A ground-state mean from energy bounds: the transverse-field Ising model on an infinite decorated chain of three sites per cell

Each site has a spin ½ with Pauli matrices X, Y, Z, and a string is a product of these. H is the sum of h over all shifts of the site numbers by multiples of 3. Its ground-state energy is e₀ for each copy of h. Enclose ⟨O⟩ in any ground state that those shifts leave unchanged, for
  (a) h = 3Z₁Z₃ + 4Z₁Z₄ + 3Z₂Z₃ + 3Z₃Z₆ − 3X₁ − 2X₂ − X₃
    O = X₁ + X₂ + X₃
  (b) h = 3Z₁Z₃ + 2Z₁Z₄ + 2Z₂Z₃ + 2Z₃Z₆ − 2X₁ − 3X₂ − 2X₃
    O = −Z₁Z₃ − Z₁Z₄ − Z₂Z₃ − Z₃Z₆

Bounds are rounded outwards (lower ones down, upper ones up). Percentages come from the rounded numbers as printed.

(a) For an upper bound, start from the uniform mixture with X₂ = 1, Z₁Z₃ = Z₁Z₄ = −1, repeated every three sites. With c = cos θ and s = sin θ, U = exp(iθG/2) has U†PU = cP + i·sPG if P anticommutes with G. Apply U, with all its repeats, in turn for
  G = Y₂Z₃, c₁ = 3/5, s₁ = −4/5
  G = Y₁Z₃, c₂ = 24/25, s₂ = 7/25
Only products of the fixed strings have nonzero means in the starting state, so ⟨Z₁Z₃⟩ = −c₂ = −24/25, ⟨Z₁Z₄⟩ = −c₂² = −576/625, ⟨Z₂Z₃⟩ = s₁ = −4/5, ⟨Z₃Z₆⟩ = −1, ⟨X₁⟩ = s₂ = 7/25, ⟨X₂⟩ = c₁ = 3/5, ⟨X₃⟩ = 0. This gives ⟨h⟩ = 3·(−24/25) + 4·(−576/625) + 3·(−4/5) + 3·(−1) − 3·(7/25) − 2·(3/5) = −14.0064.

From here on, consider only states that H's shifts leave unchanged, so that a string and its shifts have the same mean. If K = h + λO has ⟨K⟩ ≥ L in every such state, then in a ground state λ⟨O⟩ is at least L minus the trial energy.

For λ = 1, K = 3Z₁Z₃ + 4Z₁Z₄ + 3Z₂Z₃ + 3Z₃Z₆ − 2X₁ − X₂. On any set of mutually anticommuting strings P, Σ⟨P⟩² ≤ 1, because the operator Σ⟨P⟩P has the mean Σ⟨P⟩² and squares to that same number. These inequalities can be added with weights. The weighted sets
  3 × {Z₁Z₃, X₁}
  3 × {Z₂Z₃, X₂}
  4 × {Z₁Z₄, X₁}
  3 × {Z₃Z₆}
add up to 3⟨Z₁Z₃⟩² + 4⟨Z₁Z₄⟩² + 3⟨Z₂Z₃⟩² + 3⟨Z₃Z₆⟩² + 7⟨X₁⟩² + 3⟨X₂⟩² ≤ 13. By Cauchy–Schwarz, with each squared coupling divided by its coefficient in that sum,
  ⟨K⟩² ≤ 13·(9/3 + 16/4 + 9/3 + 9/3 + 4/7 + 1/3) = 3796/21,
so ⟨O⟩ ≥ (−√(3796/21) + 14.0064) ≥ 0.561.

For λ = −3/2, K = 3Z₁Z₃ + 4Z₁Z₄ + 3Z₂Z₃ + 3Z₃Z₆ − (9/2)X₁ − (7/2)X₂ − (5/2)X₃. The weighted sets
  3 × {Z₁Z₃, X₁}
  1 × {Z₁Z₃, X₃}
  5 × {Z₂Z₃, X₂}
  5 × {Z₁Z₄, X₁}
  4 × {Z₃Z₆, X₃}
add up to 4⟨Z₁Z₃⟩² + 5⟨Z₁Z₄⟩² + 5⟨Z₂Z₃⟩² + 4⟨Z₃Z₆⟩² + 8⟨X₁⟩² + 5⟨X₂⟩² + 5⟨X₃⟩² ≤ 18. By Cauchy–Schwarz,
  ⟨K⟩² ≤ 18·(9/4 + 16/5 + 9/5 + 9/4 + (81/4)/8 + (49/4)/5 + (25/4)/5) = 22653/80,
so ⟨O⟩ ≤ (√(22653/80) − 14.0064)/(3/2) ≤ 1.881.

Hence 0.561 ≤ ⟨O⟩ ≤ 1.881, which is 22% of [−3, 3]. Numerically (uncertified, on a ring of 12 sites) ⟨O⟩ ≈ 0.922.

(b) For an upper bound, take these blocks side by side (unnormalized, with Z = 1 on ↑), repeated every six sites:
  |↑↑⟩ + 7|↓↑⟩ + |↓↓⟩ on sites 1 and 3, with ⟨X₁⟩ = ⟨X₃⟩ = 14/51, ⟨Z₁⟩ = −49/51, ⟨Z₃⟩ = 49/51, ⟨Z₁Z₃⟩ = −47/51
  |↑⟩ + 2|↓⟩ on site 2, with ⟨X₂⟩ = 4/5, ⟨Z₂⟩ = −3/5
  6|↑⟩ + |↓⟩ on site 4, with ⟨X₄⟩ = 12/37, ⟨Z₄⟩ = 35/37
  |↑↑⟩ + 7|↑↓⟩ + |↓↑⟩ + 4|↓↓⟩ on sites 5 and 6, with ⟨X₅⟩ = 58/67, ⟨X₆⟩ = 22/67, ⟨Z₆⟩ = −63/67, ⟨Z₅Z₆⟩ = −33/67
A term's mean is the product of its parts' means in the blocks. The terms of h and of its shift by 3 give e₀ ≤ [3·(−47/51) + 2·(−49/51)·(35/37) + 2·(−3/5)·(49/51) + 2·(49/51)·(−63/67) − 2·(14/51) − 3·(4/5) − 2·(14/51) + 3·(35/37)·(−63/67) + 2·(35/37)·(−49/51) + 2·(−33/67) + 2·(−63/67)·(49/51) − 2·(12/37) − 3·(58/67) − 2·(22/67)]/2 ≤ −11.1103.

For λ = 1, K = 2Z₁Z₃ + Z₁Z₄ + Z₂Z₃ + Z₃Z₆ − 2X₁ − 3X₂ − 2X₃. The weighted sets
  1 × {Z₁Z₃, X₁}
  1 × {Z₁Z₃, X₃}
  2 × {Z₂Z₃, X₂}
  1 × {Z₁Z₄, X₁}
  1 × {Z₃Z₆, X₃}
add up to 2⟨Z₁Z₃⟩² + ⟨Z₁Z₄⟩² + 2⟨Z₂Z₃⟩² + ⟨Z₃Z₆⟩² + 2⟨X₁⟩² + 2⟨X₂⟩² + 2⟨X₃⟩² ≤ 6. By Cauchy–Schwarz,
  ⟨K⟩² ≤ 6·(4/2 + 1 + 1/2 + 1 + 4/2 + 9/2 + 4/2) = 78,
so ⟨O⟩ ≥ (−√78 + 11.1103) ≥ 2.278.

For λ = −3, K = 6Z₁Z₃ + 5Z₁Z₄ + 5Z₂Z₃ + 5Z₃Z₆ − 2X₁ − 3X₂ − 2X₃. The weighted sets
  3 × {Z₁Z₃, X₁}
  3 × {Z₁Z₃, X₃}
  6 × {Z₂Z₃, X₂}
  5 × {Z₁Z₄, X₁}
  5 × {Z₃Z₆, X₃}
add up to 6⟨Z₁Z₃⟩² + 5⟨Z₁Z₄⟩² + 6⟨Z₂Z₃⟩² + 5⟨Z₃Z₆⟩² + 8⟨X₁⟩² + 6⟨X₂⟩² + 8⟨X₃⟩² ≤ 22. By Cauchy–Schwarz,
  ⟨K⟩² ≤ 22·(36/6 + 25/5 + 25/6 + 25/5 + 4/8 + 9/6 + 4/8) = 1496/3,
so ⟨O⟩ ≤ (√(1496/3) − 11.1103)/3 ≤ 3.741.

Hence 2.278 ≤ ⟨O⟩ ≤ 3.741, which is 18% of [−4, 4]. Numerically ⟨O⟩ ≈ 3.298.